Stability against breakup of charges (−2, −3, +6, −1) of masses (10, 2, 1, 1)

Four point charges move in continuous three-dimensional space, with H = Σ pᵢ²/2mᵢ + Σᵢ<ⱼ qᵢqⱼ/rᵢⱼ and ħ = 1. Particles 1 to 4 have charges −2, −3, +6, −1 and masses 10, 2, 1, 1. E is the bottom of the spectrum, at zero total momentum. Labels such as 13 name groups of particles. Is there a bound state, and by how much?

All bounds are rounded outwards (lower ones down, upper ones up). Percentages come from the printed numbers and, except the first trial function's, are rounded down.

By the HVZ theorem the continuum starts at the lowest breakup into two fragments. A trial energy proves binding only against lower bounds on those. A fragment with no attraction counts as 0, and a pair with attraction −g/r and ν = 1/mᵢ + 1/mⱼ has −g²/(2ν). Triples are bounded below by a verified local energy (Barta) or by their pairs. Upper bounds come from Gaussians or from their own breakups. Rounded outwards:
13: g = 12, ν = 1.1, energy [−65.455, −65.454]
23: g = 18, ν = 1.5, energy −108
34: g = 6, ν = 2, energy −9
123: [−146.388, −146.033], at least 35% below its pair 23
134: [−72.086, −71.910], at least 9.8% below its pair 13
234: [−111.582, −111.312], at least 3.0% below its pair 23

The breakups are:
fragments | their charges | energy
123 + 4 | +1, −1 | [−146.388, −146.033]
234 + 1 | +2, −2 | [−111.582, −111.312]
14 + 23 | −3, +3 | −108
134 + 2 | +3, −3 | [−72.086, −71.910]
13 + 24 | +4, −4 | [−65.455, −65.454]
12 + 34 | −5, +5 | −9
124 + 3 | −6, +6 | 0
The lowest is 123 + 4. If the lowest breakup has oppositely charged fragments, their 1/r tail binds them. Here every breakup is of that type. So the system is bound whatever a trial function gives.

A first trial function is exp(−Σ aᵢⱼrᵢⱼ²), with a₁₃ = 18, a₂₃ = 36, a₃₄ = 0.074 and the rest zero. Its kinetic energy is (3/2)Σaν ≈ (3/2)(18 × 1.1 + 36 × 1.5 + 0.074 × 2) ≈ 110.9. Each ⟨1/r⟩ is √(8/(πΩ)), where Ω is the pair's resistance in a network of conductances aᵢⱼ: Ω₁₂ = 0.08333, Ω₁₃ = 0.05556, Ω₁₄ = 13.57, Ω₂₃ = 0.02778, Ω₂₄ = 13.54, Ω₃₄ = 13.51. The potential energy is 6 × 5.528 − 12 × 6.770 + 2 × 0.4332 − 18 × 9.574 + 3 × 0.4337 − 6 × 0.4342 ≈ −220.8. The total, about −109.9, is 25% short of −146.388.

Sums of such Gaussians, with every aᵢⱼ locally optimized as a random search adds terms, under a growing cap on their widths, give in ball arithmetic the upper bounds U. Margins are relative, and rounded down.
Gaussians | U | margin below −146.388 | below −146.033 (no proof) | seconds
1 | −120.6 | −17.7% | −17.5% | 0.03
3 | −140.8 | −3.82% | −3.59% | 0.09
8 | −145.7 | −0.470% | −0.229% | 0.3
20 | −146.391 | 0.00204% | 0.245% | 1.0
60 | −146.493 | 0.0717% | 0.314% | 2.9
200 | −146.506 | 0.0806% | 0.323% | 13

U first passes −146.388 with 20 Gaussians. The system is bound, by at least 0.118. A separate splitting of H into triples gives E ≥ −147.48, so the binding energy is at most 1.45.

In the last trial state (⟨1/r⟩ is rounded so as to raise the energy, and ⟨r⟩ is uncertified):
pairs | qᵢqⱼ | ⟨1/r⟩ | ⟨r⟩ | ⟨r⟩ of the pair alone
12 | +6 | 7.8777 | 0.163 | –
13 | −12 | 10.743 | 0.138 | 0.138
14 | +2 | 0.93977 | 1.59 | –
23 | −18 | 11.687 | 0.128 | 0.125
24 | +3 | 0.93455 | 1.60 | –
34 | −6 | 0.94316 | 1.60 | 0.500